A sum of squares for eight Pauli strings on three qubits

Each site has a spin ½ with Pauli matrices X, Y, Z, and a string is a product of these. Enclose the lowest eigenvalue E₀ of
  (a) H = 3X₁ + 2X₃ − Y₃ + X₁X₂ + Z₁X₂ − 2Z₁Y₂ + 3X₂Y₃ − 2Y₁Z₂X₃
  (b) H = −X₁ + X₃ − Y₃ − X₁X₂ + Z₁X₂ − Z₁Y₂ − X₂Y₃ + Y₁Z₂X₃
  (c) H = 2X₁ − X₃ + 2Y₃ − 2X₁X₂ + 3Z₁X₂ − Z₁Y₂ − 3X₂Y₃ − Y₁Z₂X₃

Bounds are rounded outwards (lower ones down, upper ones up). Unless stated otherwise, percentages come from the rounded numbers as printed.

(a) Giving each term its own lowest eigenvalue, E₀ ≥ −15. The aim is to write the energy as a constant plus squares A†A, whose means cannot be negative. In A†A, two strings with real coefficients leave a cross term only if they commute, and a relative factor i reverses that. Take
  A₁ = 2X₃ + 10Y₃ + 9X₂ − 6iZ₃ − 4iZ₁Z₂
    A₁†A₁ = 237 + 36X₂X₃ − 24Y₃ + 180X₂Y₃ + 120X₃ − 72Z₁Y₂ + 48Z₁Z₂Z₃
  A₂ = 3 + 5X₁X₂ + X₂ − 3iY₁
    A₂†A₂ = 44 + 30X₁X₂ + 6X₂ + 10X₁ + 30Z₁X₂
  A₃ = 6X₃ − 3X₂ − 3iZ₃ + 8iZ₁Z₂ − 10Y₁Z₂
    A₃†A₃ = 218 − 36X₂X₃ − 36Y₃ − 120Y₁Z₂X₃ − 48Z₁Y₂ − 48Z₁Z₂Z₃ + 160X₁
Let W = A₁†A₁ + 2A₂†A₂ + A₃†A₃, and compare it with the energy term by term:
operator | coefficient in W | in 60H
X₁ | 2·10 + 160 = 180 | 180
X₃ | 120 | 120
Y₃ | −24 − 36 = −60 | −60
X₁X₂ | 2·30 = 60 | 60
Z₁X₂ | 2·30 = 60 | 60
Z₁Y₂ | −72 − 48 = −120 | −120
X₂Y₃ | 180 | 180
Y₁Z₂X₃ | −120 | −120
X₂X₃ | 36 − 36 = 0 | 0
Z₁Z₂Z₃ | 48 − 48 = 0 | 0
X₂ | 2·6 = 12 | 0
1 | 237 + 2·44 + 218 = 543 | 0
So 60H = W − 543 − 12X₂. As ⟨W⟩ ≥ 0 and no string's mean exceeds 1 in size, E₀ ≥ (−543 − 12)/60 = −37/4 = −9.25.

For an upper bound, take the state (unnormalized, with Z = 1 on ↑):
  6|↑↑↑⟩ − 3|↑↑↓⟩ + 3i|↑↓↑⟩ + (−1 − 6i)|↑↓↓⟩ + (−3 − 2i)|↓↑↑⟩ + (2 + 5i)|↓↑↓⟩ + (−5 − i)|↓↓↑⟩ + (3 + 3i)|↓↓↓⟩ on sites 1, 2 and 3, with ⟨X₁⟩ = −32/59, ⟨X₃⟩ = −140/177, ⟨Y₃⟩ = −40/177, ⟨X₁X₂⟩ = −154/177, ⟨Z₁X₂⟩ = −70/177, ⟨Z₁Y₂⟩ = 104/177, ⟨X₂Y₃⟩ = −106/177, ⟨Y₁Z₂X₃⟩ = 148/177
This gives ⟨H⟩ = 3·(−32/59) + 2·(−140/177) + 40/177 − 154/177 − 70/177 − 2·(104/177) + 3·(−106/177) − 2·(148/177) = −1574/177 ≤ −8.8926.

Hence −9.25 ≤ E₀ ≤ −8.8926, a gap of 4.0% of the trial energy's depth below the spectrum's mean (at 0). Numerically (uncertified) E₀ ≈ −8.9386, so the lower bound has 87% of the slack. Of the unrounded lower bound's slack in the ground state, in shares rounded to add up, the squares in turn hold 5%, 41%, 18%, and the leftover terms 36%.

(b) Term by term, E₀ ≥ −8. Take
  A₁ = 5X₁ + Y₁Z₂X₃ + 4iZ₁Z₂X₃ − 3X₁Y₃ + X₁X₂X₃
    A₁†A₁ = 52 + 40Y₁Z₂X₃ − 30Y₃ + 10X₂X₃ − 8X₁ − 6Z₁Z₂Z₃ + 2Z₁Y₂
  A₂ = X₃ + 4Y₃ − 3X₂ − 3iZ₃ + iZ₁Z₂
    A₂†A₂ = 36 − 6X₂X₃ − 6Y₃ − 24X₂Y₃ + 24X₃ − 6Z₁Y₂ − 6Z₁Z₂Z₃
  A₃ = 3X₁X₂ + 5Z₁X₂ − 6iY₁
    A₃†A₃ = 70 + 36Z₁X₂ − 60X₁X₂
  A₄ = 3X₁X₂ − 2X₂ − iY₁ − 2Y₁Z₂ − Y₁Y₂Z₃
    A₄†A₄ = 19 − 12X₁ + 6Z₁X₂ − 12Z₁Y₂ + 6Z₁Z₂Z₃
Let W = 3A₁†A₁ + 5A₂†A₂ + 2A₃†A₃ + 8A₄†A₄:
operator | in W | in 120H
X₁ | 3·(−8) + 8·(−12) = −120 | −120
X₃ | 5·24 = 120 | 120
Y₃ | 3·(−30) + 5·(−6) = −120 | −120
X₁X₂ | 2·(−60) = −120 | −120
Z₁X₂ | 2·36 + 8·6 = 120 | 120
Z₁Y₂ | 3·2 + 5·(−6) + 8·(−12) = −120 | −120
X₂Y₃ | 5·(−24) = −120 | −120
Y₁Z₂X₃ | 3·40 = 120 | 120
X₂X₃ | 3·10 + 5·(−6) = 0 | 0
Z₁Z₂Z₃ | 3·(−6) + 5·(−6) + 8·6 = 0 | 0
1 | 3·52 + 5·36 + 2·70 + 8·19 = 628 | 0
So 120H = W − 628. As ⟨W⟩ ≥ 0, E₀ ≥ −157/30 ≥ −5.2334.

For an upper bound, take the state:
  (2 − 3i)|↑↑↑⟩ + 6i|↑↑↓⟩ + (6 + i)|↑↓↑⟩ + (−3 + i)|↑↓↓⟩ + 7|↓↑↑⟩ + (−4 + 4i)|↓↑↓⟩ + (5 − 3i)|↓↓↑⟩ + (−1 + 7i)|↓↓↓⟩ on sites 1, 2 and 3, with ⟨X₁⟩ = 50/87, ⟨X₃⟩ = −178/261, ⟨Y₃⟩ = 18/29, ⟨X₁X₂⟩ = 238/261, ⟨Z₁X₂⟩ = −104/261, ⟨Z₁Y₂⟩ = 166/261, ⟨X₂Y₃⟩ = 172/261, ⟨Y₁Z₂X₃⟩ = −62/87
This gives ⟨H⟩ = −50/87 − 178/261 − 18/29 − 238/261 − 104/261 − 166/261 − 172/261 − 62/87 = −452/87 ≤ −5.1954.

Hence −5.2334 ≤ E₀ ≤ −5.1954, a gap of 0.73% of the trial energy's depth below the spectrum's mean (at 0). Numerically E₀ ≈ −5.2121, so the lower bound has 56% of the slack. The squares hold 3%, 5%, 56%, 36%.

(c) Term by term, E₀ ≥ −15. Take
  A₁ = 10X₁X₂ + 7X₂ − 6iY₁ − 4Y₁Z₂ + 2Y₁Y₂Z₃
    A₁†A₁ = 205 + 140X₁ + 120Z₁X₂ − 80Z₁Y₂ − 40Z₁Z₂Z₃
  A₂ = 10 − 2X₃ − 10X₂Y₃ + iY₁Y₂
    A₂†A₂ = 205 − 40X₃ − 200X₂Y₃ + 20Y₁Z₂Y₃
  A₃ = 3 + 5Z₁X₂ − 4iY₁
    A₃†A₃ = 50 + 30Z₁X₂ − 40X₁X₂
  A₄ = 4X₂Y₃ + 4X₂ + iX₂Z₃ + 2iY₁Y₂X₃ + Z₁Y₂X₃
    A₄†A₄ = 38 + 32Y₃ − 8X₃ + 8Z₁Z₂Z₃ − 16Y₁Z₂X₃ − 4Y₁Z₂Y₃ + 4X₁
Let W = A₁†A₁ + A₂†A₂ + 4A₃†A₃ + 5A₄†A₄:
operator | in W | in 80H
X₁ | 140 + 5·4 = 160 | 160
X₃ | −40 + 5·(−8) = −80 | −80
Y₃ | 5·32 = 160 | 160
X₁X₂ | 4·(−40) = −160 | −160
Z₁X₂ | 120 + 4·30 = 240 | 240
Z₁Y₂ | −80 | −80
X₂Y₃ | −200 | −240
Y₁Z₂X₃ | 5·(−16) = −80 | −80
Z₁Z₂Z₃ | −40 + 5·8 = 0 | 0
Y₁Z₂Y₃ | 20 + 5·(−4) = 0 | 0
1 | 205 + 205 + 4·50 + 5·38 = 800 | 0
So 80H = W − 800 − 40X₂Y₃. Thus E₀ ≥ (−800 − 40)/80 = −21/2 = −10.5.

For an upper bound, take the state:
  6|↑↑↑⟩ + (1 − 5i)|↑↑↓⟩ + (−5 + i)|↑↓↑⟩ + 6i|↑↓↓⟩ + (−2 + i)|↓↑↑⟩ + 4i|↓↑↓⟩ + 4|↓↓↑⟩ + (1 − 2i)|↓↓↓⟩ on sites 1, 2 and 3, with ⟨X₁⟩ = −64/83, ⟨X₃⟩ = ⟨Z₁Y₂⟩ = 20/83, ⟨Y₃⟩ = −76/83, ⟨X₁X₂⟩ = 70/83, ⟨Z₁X₂⟩ = −44/83, ⟨X₂Y₃⟩ = 79/83, ⟨Y₁Z₂X₃⟩ = 30/83
This gives ⟨H⟩ = 2·(−64/83) − 20/83 + 2·(−76/83) − 2·(70/83) + 3·(−44/83) − 20/83 − 3·(79/83) − 30/83 = −859/83 ≤ −10.3493.

Hence −10.5 ≤ E₀ ≤ −10.3493, a gap of 1.5% of the trial energy's depth below the spectrum's mean (at 0). Numerically E₀ ≈ −10.3861, so the lower bound has 76% of the slack. The squares hold 38%, 14%, 6%, 20%, and the leftover terms 22%.